Relaxation of a shock in a biased exclusion process with up to 4 particles a site

A particle hops from a site with a to a neighbour with b at rate u(a)v(b) times 25/26 to the right and 1/26 to the left, where u(1…4) = 1, 1, 1, 1 and v(0…3) = 1, 1, 1, 1. Detailed balance makes minus the generator similar to a symmetric H = Σhᵢ on the infinite chain. Bound Δ, the infimum of its positive spectrum over finite changes to the empty chain, the full chain and the kink that is empty on the left and full on the right.

All bounds are rounded outwards (lower ones down, upper ones up). The percentage width comes from the printed bounds, as does the percentage after “at least”, which is rounded down.

By occupations, minus the generator has these nonzero blocks on one bond:
01 10 (and 1 more with this spectrum): [[1,−1], [−25,25]]/26, eigenvalues 0, 1
02 11 20 (and 1 more with this spectrum): [[1,−1,0], [−25,26,−1], [0,−25,25]]/26, eigenvalues 0, 21/26, 31/26
03 12 21 30 (and 1 more with this spectrum): [[1,−1,0,0], [−25,26,−1,0], [0,−25,26,−1], [0,0,−25,25]]/26, characteristic polynomial x(x − 1)(338x² − 676x + 313), eigenvalues 0, (26 − 5√2)/26, 1, (26 + 5√2)/26
04 13 22 31 40: [[1,−1,0,0,0], [−25,26,−1,0,0], [0,−25,26,−1,0], [0,0,−25,26,−1], [0,0,0,−25,25]]/26, characteristic polynomial x(676x² − 1222x + 521)(676x² − 1482x + 781), eigenvalues 0, (47 − 5√5)/52, (57 − 5√5)/52, (47 + 5√5)/52, (57 + 5√5)/52
The largest eigenvalue of any block is at most 7/5. The slowest blocks on two bonds are
002 011 020 101 110 200 (and 1 more with this spectrum): [[1,−1,0,0,0,0], [−25,27,−1,−1,0,0], [0,−25,26,0,−1,0], [0,−25,0,26,−1,0], [0,0,−25,−25,51,−1], [0,0,0,0,−25,25]]/26, characteristic polynomial x(x − 1)(338x² − 676x + 313)(338x² − 1014x + 651), eigenvalues 0, (26 − 5√2)/26, (39 − √219)/26, 1, (26 + 5√2)/26, …
3 particles (and 1 more with this spectrum): characteristic polynomial x(676x² − 1222x + 521)(676x² − 1482x + 781)(676x² − 2028x + 1327)(676x³ − 3380x² + 5283x − 2504), eigenvalues 0, (47 − 5√5)/52, (57 − 5√5)/52, 0.893, (39 − √194)/26, …
4 particles (and 1 more with this spectrum): eigenvalues 0, (26 − 5√3)/26, 21/26, 0.876, 0.929, …
5 particles (and 1 more with this spectrum): eigenvalues 0, 0.724, 0.872, 0.911, 0.924, …
6 particles: eigenvalues 0, 0.799, 0.804, 0.884, 0.901, …

Upper bounds. A lone particle or hole has the band w(1 − (5/13)cos k), with w = 1, so Δ ≤ 8/13. A kink's sector has exactly one zero mode, so by min–max the second level of any truncation is at least Δ. The configurations …0044…, …001344…, …0010344…, …002244…, …0014344… give [[1,−1,0,0,0], [−25,28,−1,−1,−1], [0,−25,28,0,0], [0,−25,0,28,0], [0,−25,0,0,28]]/26, whose lowest level is about 0.000468 and whose second is at most 0.769. A droplet, a few particles in the empty chain or holes in the full one, has no zero mode, so its first level counts. It is taken up to translation, at k = 0. Keeping more and more configurations, and leaving out sectors that repeat a last bound:
sector of | configurations kept | Δ ≤ | seconds, including any abandoned larger truncations
…0044… | 5, 23, 226 | 0.769, 0.618, 0.59928 | 0.6
…00144… | 7, 29, 272 | 0.813, 0.665, 0.633 | 0.7
…00244… | 8, 32, 290 | 0.795, 0.682, 0.637 | 0.8
…00200… | 3, 5, 9, 15, 31 | 0.855, 0.853, 0.853, 0.853, 0.853 | 0.05
…00300… | 6, 15, 45, 120, 496 | 0.910, 0.909, 0.909, 0.909, 0.909 | 1
…00400… | 7, 22, 95, 372 | 0.922, 0.921, 0.921, 0.921 | 0.9
…004100… | 12, 45, 238 | 0.980, 0.941, 0.941 | 1

Lower bounds. Let εₘ be the least nonzero level of m consecutive terms with open ends. Terms more than 1 apart commute, so their products are ≥ 0, and ‖h‖ ≤ 7/5. Squaring the block and adding its translates, as Knabe did, then gives Δ ≥ (mεₘ − 7/5)/(m − 1). Gosset and Mozgunov's weights j(m + 1 − j) on the terms give (25/21)(ε₄ − 7/25) at m = 4. More flexibly, a semidefinite program makes Σᵢⱼhᵢhⱼ/(m − |i − j|) − γΣhᵢ/m + Y⊗1 − 1⊗Y ≥ 0 on the block, where Y acts on the excited states of m − 1 terms, within each class of strings that they connect. Over all translates Y cancels and only distant products are missing, so H² ≥ γH and Δ ≥ γ.
m | largest matrix | εₘ ≥ | particles in it | Knabe | Gosset–Mozgunov | unknowns in Y | γ | seconds
2 | 19 | 0.6669 | 4 | none | none | 30 | 0.5961 | 0.1
3 | 85 | 0.6380 | 8 | 0.257 | 0.302 | 813 | 0.59832 | 0.8
4 | 381 | 0.6255 | 8 | 0.367 | 0.411 | – | not run | 0.7

What mattered at m = 3. Each version of that inequality is limited by a worst block state (uncertified), whose products at distance 0, 1, … add up to about the best γ, in units of its energy. With Y = 0 it has 18, 64, 18% of its energy on successive terms, whereas Y forces equal shares.
version | % of its energy in the leading parts of h, by particles n on the bond | products by distance | γ
Y = 0 | n = 4: 63, n = 1: 17, n = 7: 17, n = 2: 1, the rest: 2 | 0.867, −0.320, 0.001 | 0.547
no products beyond distance 1 | n = 4: 41, n = 1: 28, n = 7: 28, n = 2: 1, the rest: 2 | 0.898, −0.302 | 0.5962
full | n = 4: 40.0, n = 1: 28.6, n = 7: 28.6, n = 2: 0.8, the rest: 2.0 | 0.899, −0.301, 0.0004 | 0.59832

So 0.59832 ≤ Δ ≤ 0.59928, a width of 0.16% of the upper bound. The sector of …0044… therefore has a level at least 2.6% below the lone particle's and hole's bands.